A characteristic polynomial for Rydberg atoms with blockade on a bow tie

The bonds ⟨ij⟩ are 1–2, 1–3, 2–3, 3–4, 3–5, 4–5. Each atom is 0 or 1 (excited, at energy δ), and bonded atoms are never both excited. Each allowed flip has amplitude −g. Enclose the lowest eigenvalue E₀ for
  (a) g = 3; δ = −2
  (b) g = 3; δ = −6 on site 3 and 4 elsewhere

Bounds are rounded outwards (lower ones down, upper ones up). Percentages come from the rounded numbers as printed.

(a) No off-diagonal element is positive, so by Perron–Frobenius some ground state is nonnegative and has every symmetry. Up to the site permutations (1 4 2 5) and (1 2), the amplitudes (with their weights) are ψ₁ on 00000 (1), ψ₂ on 10000 (4), ψ₃ on 00100 (1), ψ₄ on 10010 (4). The weight w counts the configurations that share an amplitude. H is symmetric for the squared norm Σ wψ², and ⟨H⟩ = Σ wψ(Hψ)/Σ wψ². On the amplitudes, H acts as
  (Hψ)₁ = −12ψ₂ − 3ψ₃
  (Hψ)₂ = −3ψ₁ − 2ψ₂ − 6ψ₄
  (Hψ)₃ = −3ψ₁ − 2ψ₃
  (Hψ)₄ = −6ψ₂ − 4ψ₄
The sums of the principal minors, size by size, are −2 − 2 − 4 = −8; −36 − 9 + 4 − 28 + 8 = −61; 90 + 144 + 36 + 56 = 326; −36. So q(x) = det(x − H) = x⁴ + 8x³ − 61x² − 326x − 36.

Expand about a whole number just below the spectrum: q(−11 + u) = u⁴ − 36u³ + 401u² − 1404u + 162. The roots u are real because H is Hermitian, and positive because the signs alternate. With cₖ the coefficient of uᵏ, Σ 1/u = −c₁/c₀ and Σ 1/u² = (c₁² − 2c₀c₂)/c₀², and each sum exceeds the term of the lowest root. Σ 1/u = 26/3 gives E₀ ≥ −10.8847 (Newton's step), and Σ 1/u² = (1404² − 2·162·401)/162² gives E₀ ≥ −11 + 162/√1841292 ≥ −10.8807. The quotient of the sums is a weighted mean of the roots, so E₀ ≤ −11 + 1404·162/1841292 ≤ −10.8764. The trial state ψ = (9, 7, 3, 6) has Hψ = (−93, −77, −33, −66) and ⟨H⟩ = (−837 − 2156 − 99 − 1584)/(81 + 196 + 9 + 144) = −2338/215 ≤ −10.8744.

Hence −10.8807 ≤ E₀ ≤ −10.8764, a gap of 0.063% of the upper bound's depth below the best unsymmetrized configuration (at −4). Numerically (uncertified) E₀ ≈ −10.88059, so the upper bound has 97% of the slack.

(b) Now
  (Hψ)₁ = −12ψ₂ − 3ψ₃
  (Hψ)₂ = −3ψ₁ + 4ψ₂ − 6ψ₄
  (Hψ)₃ = −3ψ₁ − 6ψ₃
  (Hψ)₄ = −6ψ₂ + 8ψ₄
The minors add to 4 − 6 + 8 = 6; −36 − 9 − 24 − 4 − 48 = −121; 180 − 288 − 72 + 24 = −156; 1764. So q(x) = x⁴ − 6x³ − 121x² + 156x + 1764.

Now q(−9 + u) = u⁴ − 42u³ + 527u² − 2040u + 1494. Σ 1/u = 340/249 gives E₀ ≥ −8.2677, and Σ 1/u² = (2040² − 2·1494·527)/1494² gives E₀ ≥ −9 + 1494/√2586924 ≥ −8.0712. Their quotient gives E₀ ≤ −9 + 2040·1494/2586924 ≤ −7.8218. The trial state ψ = (7, 2, 10, 1) has Hψ = (−54, −19, −81, −4) and ⟨H⟩ = (−378 − 152 − 810 − 16)/(49 + 16 + 100 + 4) = −1356/169 ≤ −8.0236.

Hence −8.0712 ≤ E₀ ≤ −8.0236, a gap of 2.4% of the trial energy's depth below the best unsymmetrized configuration (at −6). Numerically E₀ ≈ −8.0531, so the upper bound has 62% of the slack.